The best order of 5 unequal ions in a linear harmonic trap

5 classical particles move on the x axis: 1 of kind A (charge q = 1, trap energy 0.5x² + 0.1x), 1 of kind B (charge q = 2, trap energy x² − 0.4x), 2 of kind C (charge q = 3, trap energy 1.5x² + 0.3x) and 1 of kind D (charge q = 3, trap energy 1.5x² − 1.5x). A pair at distance r adds qq′/r. Find the order in the ground state, and enclose its energy E₀.

Bounds, including the cost of other orders, are rounded outwards (lower ones down, upper ones up), and the closest rival's energy down and its slack up. Percentages come from the printed bounds.

In a fixed order each pair energy is convex in x′ − x, so it lies above its tangent at trial positions, a constant force qq′/r². The particles then decouple. With G the net force on one from the others and the linear term, minimizing kx²/2 − Gx, where k = q, gives E ≥ E_trial − Σ (kx − G)²/(2k) for that whole order. Take ACCBD at −2.77, −1.54, −0.18, 1.04, 2.35. For each later particle, a row gives the distance, the pair energy and the force on that particle.
A₁ | 1.23, 2.43902, 1.983 | 2.59, 1.1583, 0.447 | 3.81, 0.52493, 0.138 | 5.12, 0.58594, 0.114
C₂ | 1.36, 6.61765, 4.866 | 2.58, 2.32558, 0.901 | 3.89, 2.31362, 0.595
C₃ | 1.22, 4.91803, 4.031 | 2.53, 3.55731, 1.406
B₄ | 1.31, 4.58015, 3.496
particle | G | kx | slack
A₁ | −2.782 | −2.77 | 7.2×10⁻⁵
C₂ | −4.679 | −4.62 | 0.00058
C₃ | −0.424 | −0.54 | 0.0022
B₄ | 1.974 | 2.08 | 0.0028
D₅ | 7.111 | 7.05 | 0.00062
The rows' pair energies sum to 4.70819 + 11.25685 + 8.47534 + 4.58015, and the trap adds 12.07380. The minimum for ACCBD is therefore in [41.0880, 41.0944].

trial for ACCBD | lower | upper | gap/E₀
equal spacing 1.3 from −2.8, matched to the equilibrium | 40.62 | 41.16 | 1.3%
equilibrium rounded to 0.1 | 40.77 | 41.15 | 0.92%
equilibrium rounded to 0.01 | 41.0880 | 41.0944 | 0.016%
equilibrium rounded to 0.001 | 41.093621 | 41.093655 | 8.3×10⁻⁵%

The closest rival, CACBD, taken at −2.1, −1.1, −0.1, 1.1, 2.4, has the unbalanced forces −0.28, 0.342, −0.357, −0.184, −0.02, so it can't go below its energy less its slack, 41.631 − 0.102 = 41.529. Certifying all 60 orders at their equilibria, in interval arithmetic, took 0.09 s. The table has the lowest 14 and the highest two.
rank | order | spacings | E, at least
1 | ACCBD | 1.23, 1.37, 1.21, 1.32 | 41.093649
2 | CACBD | 1.03, 0.97, 1.20, 1.31 | 41.614
3 | CCABD | 1.42, 0.94, 0.83, 1.29 | 41.710
4 | ACCDB | 1.24, 1.38, 1.42, 1.31 | 41.731
5 | CCBAD | 1.43, 1.17, 0.82, 1.07 | 41.970
6 | ACBCD | 1.23, 1.21, 1.13, 1.52 | 42.008
7 | CACDB | 1.03, 0.98, 1.40, 1.30 | 42.24
8 | CCADB | 1.43, 0.97, 1.01, 1.29 | 42.28
9 | CCBDA | 1.44, 1.20, 1.22, 1.14 | 42.42
10 | CABCD | 1.01, 0.83, 1.12, 1.52 | 42.56
11 | ABCCD | 1.07, 1.18, 1.32, 1.54 | 42.68
12 | CBCAD | 1.27, 1.12, 0.98, 1.10 | 42.71
13 | CBACD | 1.25, 0.78, 0.92, 1.51 | 42.95
14 | CCDAB | 1.45, 1.38, 0.94, 0.93 | 43.07
59 | DBCAC | 1.14, 1.06, 0.92, 0.98 | 50.42
60 | DBACC | 1.13, 0.73, 0.87, 1.36 | 50.62
The first equilibrium's energy is at most 41.093650. So 41.093649 ≤ E₀ ≤ 41.093650, and the ground state is ACCBD. Any other order costs at least 0.52 more, about 1.3% of E₀.